Casimir bounds for a Heisenberg magnet on a square

Site i has spin sᵢ and spin vector Sᵢ (ħ = 1). Enclose the lowest eigenvalue E₀ of
  (a) H = 3S₁·S₂ + 4S₁·S₄ + 4S₂·S₃ + 4S₃·S₄, with all spins 1/2
  (b) H = 3S₁·S₂ + 4S₁·S₄ + 3S₂·S₃ + 3S₃·S₄, with all spins 1/2

Bounds are rounded outwards (lower ones down, upper ones up). Percentages come from the rounded numbers as printed.

(a) Giving each term its own lowest eigenvalue, E₀ ≥ −45/4. Larger blocks can do better, and the addition of angular momenta solves some of them.

If the spins of two groups of sites add up to p ≥ q, the scalar product of their spin vectors is at least −q(p + 1). Allowing stars (a site with some of its neighbours), write H as the sum of the left sides in
  S₁·S₄ ≥ −(1/2)·(3/2) = −3/4
  3S₂·(S₁ + S₃) ≥ −3·(1/2)·2 = −3
  S₃·(S₂ + S₄) ≥ −(1/2)·2 = −1
  3S₄·(S₁ + S₃) ≥ −3
The shared terms add up: 1 + 3 = 4 for S₁·S₄, S₃·S₄; 3 + 1 = 4 for S₂·S₃. So E₀ ≥ −31/4 = −7.75. Allowing bipartite blocks (two groups with every bond between them) gains nothing.

For an upper bound, take −4a + 5b, where a = (1,2)(3,4), b = (1,4)(2,3) are products of singlets (↑↓ − ↓↑)/√2. Between two of them, Sᵢ·Sⱼ is −3/4 or 3/4 times the overlap if their bonds link i to j in an odd or even number of steps, and otherwise 0. So
  ⟨a|H|a⟩ = (3/4)(−3 − 4) = −21/4
  ⟨a|b⟩ = −1/2, ⟨a|H|b⟩ = (−3/8)(−3 − 4 − 4 − 4) = 45/8
  ⟨b|H|b⟩ = (3/4)(−4 − 4) = −6
and ⟨H⟩ = [16·(−21/4) − 40·(45/8) + 25·(−6)]/[16 − 40·(−1/2) + 25] = −459/61 ≤ −7.5245.

Hence −7.75 ≤ E₀ ≤ −7.5245, a gap of 3.0% of the trial energy's depth below the spectrum's mean (at 0). Numerically (uncertified) E₀ ≈ −7.5249, so the lower bound has over 99% of the slack.

(b) Term by term, E₀ ≥ −39/4.

Allowing stars, write H as the sum of the left sides in
  S₁·S₄ ≥ −3/4
  3S₂·(S₁ + S₃) ≥ −3
  3S₄·(S₁ + S₃) ≥ −3
Here 1 + 3 = 4 for S₁·S₄. So E₀ ≥ −27/4 = −6.75. Allowing bipartite blocks gains nothing.

For an upper bound, take −3a + 4b, where a = (1,2)(3,4), b = (1,4)(2,3). So
  ⟨a|H|a⟩ = (3/4)(−3 − 3) = −9/2
  ⟨a|b⟩ = −1/2, ⟨a|H|b⟩ = (−3/8)(−3 − 4 − 3 − 3) = 39/8
  ⟨b|H|b⟩ = (3/4)(−4 − 3) = −21/4
and ⟨H⟩ = [9·(−9/2) − 24·(39/8) + 16·(−21/4)]/[9 − 24·(−1/2) + 16] = −483/74 ≤ −6.5270.

Hence −6.75 ≤ E₀ ≤ −6.5270, a gap of 3.4% of the trial energy's depth below the spectrum's mean (at 0). Numerically E₀ ≈ −6.5287, so the lower bound has over 99% of the slack.